Building a superpotential for the smeared Cornell potential for bottomonium, one function at a time

In the continuum in three dimensions, H = −0.2∇² + V(r), in GeV and GeV⁻¹, for two quarks of mass 5, with V(r) = −0.6 erf(0.5r)/r + 0.18r. Bound the lowest level E with ℓ = 2 and with ℓ = 4 by factorizing H. Errors are relative to the kinetic energy.

Bounds are rounded outwards (lower ones down, upper ones up). Errors come from the printed numbers, unless stated otherwise.

For ℓ = 2 and any φ(r), let A = d/dr − 3/r + φ. On reduced radial functions H = 0.2A†A + L, where L = V + 0.2(φ′ + 6φ/r − φ²), so E ≥ inf L (Barta), as A†A ≥ 0. If the solution of Au = 0 has a finite norm and energy, it gives the upper bound ⟨L⟩. Maximizing inf L is a convex problem. Of 32 candidate terms, each step adds the one that does best and can be rounded and proved in interval arithmetic, with near ties going to the shorter formula. A few of the others, picked by rank, are compared with it, using unrounded and uncertified optima. The tables give each step's bounds, L at a few radii, and the time to round and prove the lower bound. Errors are measured from the middle of the node count's interval.

1. Alone, √r leaves an error of 6.3%. Using r e^(−0.2r) instead would make it 1.1 times as large, and using √(0.5 + r) instead would make it 1.4 times as large. With φ = 0.77√r, L = 1.001/√r + 0.06142r − 0.6 erf(0.5r)/r ≥ 0.564, tightest at r ≈ 2.6. Here u = r³ exp(−77r^(3/2)/150).
2. Adding r e^(−0.1r) removes 96% of the error. That gain would be 99% as large with r/√(25 + r²), under 1% with a constant and under 1% with 1/r. With φ = 0.12√r + 0.5093r e^(−0.1r), L = 0.156/√r + 0.17712r − 0.6 erf(0.5r)/r + 0.71302e^(−0.1r) − 0.010186r e^(−0.1r) − 0.0244464r^(3/2) e^(−0.1r) − 0.051877298r²e^(−0.2r) ≥ 0.58309, tightest at r ≈ 1.9 and 3.5. Here u = r³ exp(−0.08r^(3/2) + 50.93e^(−0.1r) + 5.093r e^(−0.1r)).
3. Adding r e^(−0.25r²) removes 52% of the error. That gain would be 70% as large with r/(0.25 + r²), under 1% with 1/(2 + r) and under 1% with 1/r. With φ = 0.027√r + 0.578r e^(−0.1r) + 0.0236r e^(−0.25r²), φ′ = 0.0135/√r + 0.0578(10 − r)e^(−0.1r) + 0.0118(2 − r²)e^(−0.25r²) and L ≥ 0.58347, tightest at r ≈ 2.1 and 3.5.

A validated node count gives 0.58381842 < E < 0.58381843, with a kinetic energy near 0.313.
step | lower | error | upper | error | L(1) | L(1.9) | L(2.6) | L(3.5) | L(5) | time
1 | 0.564 | 6.3% | 0.5850 | 0.38% | 0.750 | 0.584 | 0.565 | 0.581 | 0.635 | 7 ms
2 | 0.58309 | 0.23% | 0.5838279 | 0.0030% | 0.59218 | 0.58309 | 0.58356 | 0.58312 | 0.5941 | 40 ms
3 | 0.58347 | 0.11% | 0.5838271 | 0.0028% | 0.58382 | 0.58350 | 0.58358 | 0.58348 | 0.59370 | 50 ms

Refitting without one term multiplies the final unrounded error by 10 (√r), 10 (r e^(−0.1r)) and 2.1 (r e^(−0.25r²)). At step 3 the dual optimum (uncertified), the lowest-energy distribution that these terms can't rule out, puts probabilities 0.014, 0.524 and 0.462 at r ≈ 0.699, 2.05 and 3.49. Its ⟨r⟩ ≈ 2.70 and ⟨V⟩ ≈ 0.272 compare with the true 2.70 and 0.271.

For ℓ = 4, L = V + 0.2(φ′ + 10φ/r − φ²).

1. Alone, r e^(−0.1r) leaves an error of 2.8%. Using √r instead would make it 1.2 times as large, and using √(1 + r) instead would make it 1.9 times as large. With φ = 0.568r e^(−0.1r), L = 0.18r − 0.6 erf(0.5r)/r + 1.2496e^(−0.1r) − 0.01136r e^(−0.1r) − 0.0645248r²e^(−0.2r) ≥ 0.909, tightest at r ≈ 4.7.
2. Adding e^(−r) removes 72% of the error. That gain would be 99.5% as large with r/√(25 + r²). With φ = 0.548r e^(−0.1r) + 0.05e^(−r), L = 0.18r − 0.6 erf(0.5r)/r + 1.2056e^(−0.1r) − 0.01096r e^(−0.1r) − 0.0600608r²e^(−0.2r) + 0.1e^(−r)/r − 0.01e^(−r) − 0.01096r e^(−1.1r) − 0.0005e^(−2r) ≥ 0.9173, tightest at r ≈ 3.9.
3. Adding r e^(−0.04r²) removes 61% of the error. That gain would be 92% as large with r/√(100 + r²). With φ = 0.59r e^(−0.1r) + 0.3e^(−r) − 0.048r e^(−0.04r²), φ′ = 0.059(10 − r)e^(−0.1r) − 0.3e^(−r) + 0.00192(2r² − 25)e^(−0.04r²) and L ≥ 0.9193, tightest at r ≈ 2.6 and 4.5.

A validated node count gives 0.92055 < E < 0.92056, with a kinetic energy near 0.409.
step | lower | error | upper | error | L(2) | L(2.8) | L(3.7) | L(4.7) | L(6) | time
1 | 0.909 | 2.8% | u ∉ L² | – | 0.939 | 0.931 | 0.918 | 0.909 | 0.929 | 10 ms
2 | 0.9173 | 0.80% | u ∉ L² | – | 0.9182 | 0.9191 | 0.9174 | 0.9213 | 0.9542 | 30 ms
3 | 0.9193 | 0.31% | u ∉ L² | – | 0.9246 | 0.9195 | 0.9202 | 0.9194 | 0.9318 | 40 ms

At step 3 the dual optimum (uncertified), the lowest-energy distribution that these terms can't rule out, puts probabilities 0.40 and 0.60 at r ≈ 2.67 and 4.48. Its ⟨r⟩ ≈ 3.76 and ⟨V⟩ ≈ 0.511 compare with the true 3.75 and 0.511.